An electron in a fourfold-symmetric island with 17 facets

In nm, the crystal is cut out by z ≥ 0, x ≤ 2, x + z ≤ 3, x + y + z ≤ 4 and x + y + 3z ≤ 7, with their images under x → −x, y → −y and x ↔ y. Bound the lowest eigenvalue λ of the continuum −∇² with hard walls, and the confinement energy 38.1λ/m meV for an effective mass of m = 0.2 electron masses.

Bounds are rounded outwards (lower ones down, upper ones up). Gaps, percentages and energies in meV come from the printed bounds.

facet | copies | corners | area | distance from (0, 0, 1) | copies×area/distance
z = 0 | 1 | (−2, −2, 0), (2, −2, 0), (2, 2, 0), (−2, 2, 0) | 16 | 1 | 16
x = 2 | 4 | (2, −2, 0), (2, 2, 0), (2, 1, 1), (2, −1, 1) | 3 | 2 | 6
x + z = 3 | 4 | (2, −1, 1), (2, 1, 1), (3/2, 1, 3/2), (1, 0, 2), (3/2, −1, 3/2) | 3√2/2 | √2 | 6
x + y + z = 4 | 4 | (2, 2, 0), (1, 2, 1), (1, 3/2, 3/2), (3/2, 1, 3/2), (2, 1, 1) | 7√3/8 | √3 | 7/2
x + y + 3z = 7 | 4 | (0, 0, 7/3), (1, 0, 2), (3/2, 1, 3/2), (1, 3/2, 3/2), (0, 1, 2) | 13√11/24 | 4√11/11 | 143/24

The volume is 16/3 + 8 + 4 + 7/2 + 26/9 = 427/18, and a ball of that volume has a lower level (Faber–Krahn), so λ ≥ 3.106. A trial state that is constant on scaled copies of the surface gives λ ≤ π²Σ(area/distance)/(3×volume) ≈ π²×37.458/(3×23.722), at most 5.195.

The section at height z has the area S = 16 − 2z² for 0 ≤ z ≤ 1, 28 − 16z + 2z² for 1 ≤ z ≤ 3/2, 34 − 20z + 2z² for 3/2 ≤ z ≤ 2 and 98 − 84z + 18z² for 2 ≤ z ≤ 7/3. By Faber–Krahn in the plane it costs at least V = (2.4048255…)²π/S, so the lowest level of −f″ + Vf is a lower bound. With each slab's least V, integrate −f″ + Vf = 3.58f downwards from f(7/3) = 0:

down to z | largest S | V ≥ | −f′/f
2.3 | 0.02000 | 908 | 39
2.2 | 0.3200 | 56.7 | 10.1
2.1 | 0.9800 | 18.5 | 5.86
2 | 2.000 | 9.08 | 4.06
1.9 | 3.220 | 5.64 | 3.04
1.8 | 4.480 | 4.05 | 2.37
1.7 | 5.780 | 3.14 | 1.88
1.6 | 7.120 | 2.55 | 1.49
1.5 | 8.500 | 2.13 | 1.17
1.4 | 9.520 | 1.90 | 0.897
1.3 | 10.58 | 1.71 | 0.651
1.2 | 11.68 | 1.55 | 0.419
1.1 | 12.82 | 1.41 | 0.192
1 | 14.00 | 1.29 | −0.038
0.9 | 14.38 | 1.26 | −0.273
0.8 | 14.72 | 1.23 | −0.524
0.7 | 15.02 | 1.20 | −0.807
0.6 | 15.28 | 1.18 | −1.14
0.5 | 15.50 | 1.17 | −1.56
0.4 | 15.68 | 1.15 | −2.15
0.3 | 15.82 | 1.14 | −3.06
0.2 | 15.92 | 1.14 | −4.77
0.1 | 15.98 | 1.13 | −9.67
0 | 16.00 | 1.13 | −403

With no node, λ ≥ 3.58. Among states even under x → −x and y → −y, Liu's Crouzeix–Raviart bound (9943 faces) puts the first two levels above 3.82 and 7.93. Given the second, Lehmann–Goerisch turns each Ritz upper bound into a lower one, here with polynomials on 85 tetrahedra:

degree | functions | lower | upper | gap/upper | time
2 | 98 | 4.10 | 4.32 | 5.1% | 20 ms
3 | 346 | 4.2079 | 4.2172 | 0.22% | 40 ms
4 | 840 | 4.2118 | 4.2143 | 0.059% | 80 ms
6 | 2906 | 4.21304 | 4.21347 | 0.010% | 0.4 s

With 4.21304 ≤ λ ≤ 4.21347, the energy is 802.584 to 802.667 meV, of which Faber–Krahn proves 74% and the slices 85%. The lowest level that is odd under x → −x lies in [6.7706, 6.7766], by the same method, so it is 487.1 to 488.4 meV higher.